A ground-state bootstrap for a spin-½ chain with XXZ, YYZ and XZ terms

Each site n ∈ ℤ has a spin ½, with Pauli matrices Xₙ, Yₙ, Zₙ, and

H = Σₙ [−XₙXₙ₊₁Zₙ₊₂ + YₙYₙ₊₁Zₙ₊₂ + XₙZₙ₊₁].

Without a trial state, bound ⟨YₙYₙ₊₁Zₙ₊₂⟩ and the energy per site, e, in every translation-invariant ground state.

Bounds are rounded outwards (lower ones down, upper ones up). Widths and percentages come from the printed bounds.

A ground state is stationary and no local operator A can lower its energy, so ⟨[H, A]⟩ = 0 and ⟨A†[H, A]⟩ ≥ 0. Here

[H, Xₙ] = 2i(Xₙ₋₁Yₙ − Xₙ₋₂Xₙ₋₁Yₙ + Yₙ₋₂Yₙ₋₁Yₙ − Yₙ₋₁ZₙZₙ₊₁ − ZₙYₙ₊₁Zₙ₊₂),
[H, Yₙ] = 2i(−Xₙ₋₁Xₙ + ZₙZₙ₊₁ + Xₙ₋₂Xₙ₋₁Xₙ − Yₙ₋₂Yₙ₋₁Xₙ − Xₙ₋₁ZₙZₙ₊₁ − ZₙXₙ₊₁Zₙ₊₂),
[H, Zₙ] = 2i(−YₙZₙ₊₁ + Xₙ₋₁YₙZₙ₊₁ + Yₙ₋₁XₙZₙ₊₁ + XₙYₙ₊₁Zₙ₊₂ + YₙXₙ₊₁Zₙ₊₂).

A semidefinite program over locally translation-invariant density matrices on four spins gives only ⟨YₙYₙ₊₁Zₙ₊₂⟩ ≥ −0.708. Each line adds one equation, or the real part of one inequality, rescaled and with its strings translated to the origin. It was picked for its gain and brevity, from up to 12 violated ones tried at that step. Its value at the previous optimum and the program's new bound follow. Any last steps that gained almost nothing are left out.
- A = Y₁Z₂: ⟨Z₁ − X₁X₂Z₃ − Y₁Y₂Z₃ + X₁X₂X₃Z₄ + Y₁X₂Y₃Z₄⟩ = 0 (was 0.71), and still ⟨YₙYₙ₊₁Zₙ₊₂⟩ ≥ −0.708.
- A = Y₁: ⟨X₁X₂ − Z₁Z₂ − X₁X₂X₃ + X₁Z₂Z₃ + Y₁Y₂X₃ + Z₁X₂Z₃⟩ = 0 (was −0.50), and now ⟨YₙYₙ₊₁Zₙ₊₂⟩ ≥ −0.688.
- A = Y₁X₂: ⟨Z₁Z₂ − Y₁Y₃ + Z₁Z₃ + X₁X₂X₃ − X₁X₂X₃X₄ + Y₁Y₂X₃X₄ + Y₁Z₂Y₃Z₄⟩ = 0 (was −0.37), and now ⟨YₙYₙ₊₁Zₙ₊₂⟩ ≥ −0.685.

Starting afresh from ⟨YₙYₙ₊₁Zₙ₊₂⟩ ≤ 0.708:
- A = 2X₂ − iX₁Y₂: ⟨4X₁ − 7X₁Z₂ + 8X₁X₂Z₃ − 14Y₁Y₂Z₃ − 4Z₁X₂Z₃⟩ ≥ 4 (was −9.90), and now ⟨YₙYₙ₊₁Zₙ₊₂⟩ ≤ 0.271.
- A = 2X₂ + iY₁X₂ + 2iZ₁Y₂: ⟨2X₁X₂ − 9X₁Z₂ + 2Z₁Z₂ − 2X₁X₂X₃ + 2X₁X₂Z₃ − 2X₁Z₂Z₃ + 2Y₁Y₂X₃ − 20Y₁Y₂Z₃ + 6Z₁X₂Z₃⟩ ≥ 0 (was −5.91), and now ⟨YₙYₙ₊₁Zₙ₊₂⟩ ≤ 0.223.
- A = Y₁Z₂: ⟨Z₁ − X₁X₂Z₃ − Y₁Y₂Z₃ + X₁X₂X₃Z₄ + Y₁X₂Y₃Z₄⟩ = 0 (was −0.51), and now ⟨YₙYₙ₊₁Zₙ₊₂⟩ ≤ 0.213.
- A = 2X₂ + 2Z₁X₂ + iZ₁Y₂: ⟨5X₁Z₂ − 5X₁X₂Z₃ + 17Y₁Y₂Z₃ + 8Z₁Y₂Y₃Z₄⟩ ≤ 0 (was 1.55), and now ⟨YₙYₙ₊₁Zₙ₊₂⟩ ≤ 0.209.

Starting afresh from e ≤ 1.501:
- A = Z₁ + iY₁Z₂: ⟨2X₁ − 4X₁Z₂ + 5X₁X₂Z₃ − 5Y₁Y₂Z₃ − 2Z₁X₂Z₃⟩ ≥ 2 (was −8.22), and now e ≤ 0.145.
- A = X₁ − Z₂: ⟨2X₁Z₂ − 3X₁X₂Z₃ + 5Y₁Y₂Z₃ − 2Z₁X₂Z₃⟩ ≤ 0 (was 2.12), and now e ≤ 0.041.
- A = X₂ + iZ₁Y₂: ⟨X₁Z₂ + 2Y₁Y₂Z₃⟩ ≤ 0 (was 0.41), and now e ≤ 0.033.

The state may be averaged over complex conjugation and over the Pauli strings that commute with H, which settles many equations. With the remaining ones that fit the window (for single strings A within it), and the inequalities of all A on k adjacent spins, the bounds are as follows. Widths are those of e, relative to the estimate |e| ≈ 1.17093 from the trial state below.

spins | k | equations | ⟨YₙYₙ₊₁Zₙ₊₂⟩ | e | width / |e| | time
3 | 1 | 1 | −1 to 0.380 | −1.733 to 0.123 | 159% | 0.08 s
4 | 2 | 5 | −0.685 to 0.067 | −1.501 to 0.001 | 128% | 0.2 s
5 | 3 | 22 | −0.517 to −0.186 | −1.2656 to −0.899 | 31% | 1 s
6 | 3 | 92 | −0.492 to −0.209 | −1.261 to −0.908 | 30% | 22 s

A matrix-product state of bond dimension 32 has ⟨YₙYₙ₊₁Zₙ₊₂⟩ = −0.3825 and proves e ≤ −1.17093. On five spins:

conditions | ⟨YₙYₙ₊₁Zₙ₊₂⟩
equations only | −0.547 to 0.547
equations, k = 1 | −0.547 to 0.254
equations, k = 2 | −0.544 to 0.048
equations, k = 3 | −0.517 to −0.186
e ≤ −1.17093 only | −0.537 to −0.188
equations, k = 3, e ≤ −1.17093 | −0.512 to −0.284

On five spins positivity alone gives e ≥ −1.2680, and commutators raise that to −1.2656, closing about 2% of its gap to −1.17093. Without a trial state, the best bounds are −0.492 ≤ ⟨YₙYₙ₊₁Zₙ₊₂⟩ ≤ −0.209 and −1.261 ≤ e ≤ −0.908. They come from the first table's row for six spins. The programs' certificates are not printed.